The Hartree–Fock weight in trans-diphosphene, from energy moments

trans-Diphosphene, HPPH, is a chain H–P–P–H with dihedral angle τ (0° is cis), with its middle bond along z, lying in the yz plane when planar. It has P–H = 1.44 Å, P–P = 2.04 Å, ∠HPP = 94° and τ = 180°. Ĥ is the Coulomb Hamiltonian of 10 electrons (22 more are frozen) in 9 orbitals: 5bu² 6bu² 6ag² 7ag² 2au² of Hartree–Fock (RHF) in cc-pVDZ, and the 4 virtual combinations closest to the STO-3G space. Its rounded integrals define a finite-basis problem, not the continuum one. Energies are in mEh, with totals counted from E(RHF) = −682.612 Eh. The Fock levels are 5bu −715 (68% on P), 6bu −489 (82% on P), 6ag −477 (59% on P), 7ag −366 (92% on P), 2au −352 (100% on P), 2bg 105 (100% on P), 7bu 342 (81% on P), 8ag 433 (61% on P) and 8bu 442 (69% on P). Percentages are uncertified weights of orbitals on sets of like atoms and, below, of vectors in excitations i → a of the RHF determinant (only the largest are listed).

ψ is the lowest of 1402 ¹Ag states (in C₂h), with energy E₀. Bound w = |⟨Φ|ψ⟩|², for the RHF determinant Φ, from its Lanczos coefficients a_k (diagonal) and b_k, which encode its energy moments, and a sharp floor under the second level. Bounds are rounded outwards. Widths are taken from the printed bounds; other table entries, intermediate steps and diagnostics use unrounded values.

As exceptions, (V/D)², the share of the variance and the share of the slack come from the printed numbers.

The second ¹Ag level (85% 7ag² → 2bg²), rounded down, is β = 338. A verified Cholesky factorization of Ĥ − β plus a rank-one term proves that only ψ lies below it (this step needs the whole matrix, and is not timed below). So w is Φ's whole weight below 338. These are the heaviest excitations in ψ, each with the norm V and mean energy D of its part of ĤΦ, and the first-order weight (V/D)² (all uncertified):
excitation | coupling V | energy D | (V/D)² | weight in ψ
2au² → 2bg² | 100 | 450 | 0.049 | 0.028
7ag 2au → 2bg 7bu | 73 | 783 | 0.0087 | 0.0047
6ag 2au → 2bg 7bu | 81 | 911 | 0.0079 | 0.0043
6bu 6ag → 7bu 8ag | 66 | 1280 | 0.0027 | 0.0028
7ag 2au → 2bg 8bu | 62 | 861 | 0.0052 | 0.0026

Their V² make up 38% of the variance, b₁² = 281.47². With a₁ = 0, Cantelli's inequality gives w ≥ 338²/(338² + 281.47²) ≈ 0.590. Next, a₂ = 1172.62, so the Ritz values are 586.31 ∓ √(586.31² + 281.47²) = −64.06 and 1236.68. As E₀ is below the first, averaging (Ĥ − 1236.68)² in Φ gives w ≤ (281.47² + 1236.68²)/1300.74² ≈ 0.951 (Gauss). For the other side, the pivots of the Lanczos matrix minus β start from d₁ = −338, with d₂ = 1172.62 − 338 + 281.47²/338 = 1069.0. Closing the chain with a* = β + b₂²/d₂ = 338 + 499.29²/1069.0 = 571.2 makes β an eigenvalue, with the levels −89.5, 338 and 1495.3 (Gauss–Radau) and the lowest eigenvector (1, −0.3181, 0.2404). No spectrum with these moments has less weight below β (Chebyshev–Markov–Stieltjes), so w ≥ 1/(1 + 0.3181² + 0.2404²) ≈ 0.862.

Repeating this for 9 steps (10 ms to find a_k and b_k), the lowest levels also enclose E₀ (Lehmann, Ritz). The last column uses the uncertified w = 0.92482:
k | a_k | b_k | d_k | a* | E₀ ≥ | E₀ ≤ | w ≥ | w ≤ | width/(1 − w)
1 | 0 | 281 | −338 | 104 | −234.4 | 0 | 0.590 | 1 | 5.5
2 | 1173 | 499 | 1069 | 571 | −89.6 | −64.0 | 0.862 | 0.951 | 1.2
3 | 1864 | 867 | 1292 | 919 | −76.3 | −71.0 | 0.912 | 0.937 | 0.33
4 | 2069 | 1134 | 1149 | 1456 | −74.5 | −72.8 | 0.9209 | 0.9306 | 0.13
5 | 2575 | 1230 | 1119 | 1691 | −74.05 | −73.48 | 0.9233 | 0.9274 | 0.055
6 | 2945 | 1346 | 1254 | 1783 | −73.93 | −73.73 | 0.9242 | 0.9259 | 0.023
7 | 2945 | 1189 | 1162 | 1555 | −73.882 | −73.822 | 0.92456 | 0.92513 | 0.0076
8 | 2876 | 1146 | 1321 | 1332 | −73.865 | −73.847 | 0.92471 | 0.92491 | 0.0027
9 | 2827 | 1212 | 1495 | 1320 | −73.8591 | −73.8539 | 0.924781 | 0.924843 | 0.00082

At k = 3, 51% of the slack is in the lower bound, whose spectrum puts 0.042 at 338. The true second level has 3.6×10⁻⁵, and the heaviest excited levels have 0.013 at 371 (75% 2au² → 2bg²), 0.0039 at 751 (47% 5bu → 8bu) and 0.0036 at 812 (12% 6ag 2au → 2bg 8bu), uncertified. Lowering β to 132 or 9 would leave w ≥ 0.862 or 0.636. Knowing E₀ = −73.86 would give Eckart's w ≥ 338/411.86 ≈ 0.820, and Gordon's w ≤ 1/(1 + (73.86/281.47)²) ≈ 0.936, and then [0.914, 0.929] at k = 2, [0.9230, 0.9260] at k = 3 and [0.92428, 0.92515] at k = 4.

Varying P–P, with new orbitals each time:
P–P | b₁ | a₂ | b₂ | β | w ≥ (Cantelli) | w at k = 2 | w later | heaviest excitation
1.80 Å | 271 | 1253 | 496 | 400 | 0.685 | [0.898, 0.959] | [0.9408, 0.9430] at k = 5 | 1.7% 2au² → 2bg²
2.04 Å | 281 | 1173 | 499 | 338 | 0.590 | [0.862, 0.951] | [0.9233, 0.9274] at k = 5 | 2.8% 2au² → 2bg²
2.40 Å | 300 | 1065 | 522 | 216 | 0.341 | [0.747, 0.936] | [0.8856, 0.8881] at k = 7 | 4.9% 2au² → 2bg²
2.80 Å | 319 | 978 | 550 | 96 | 0.083 | [0.506, 0.919] | [0.8251, 0.8301] at k = 8 | 7.9% 2au² → 2bg²
3.30 Å | 340 | 918 | 576 | −4 | none | [0.189, 0.902] | [0.7311, 0.7336] at k = 11 | 11% 2au² → 2bg²

So w falls at each step from 1.80 Å to 3.30 Å.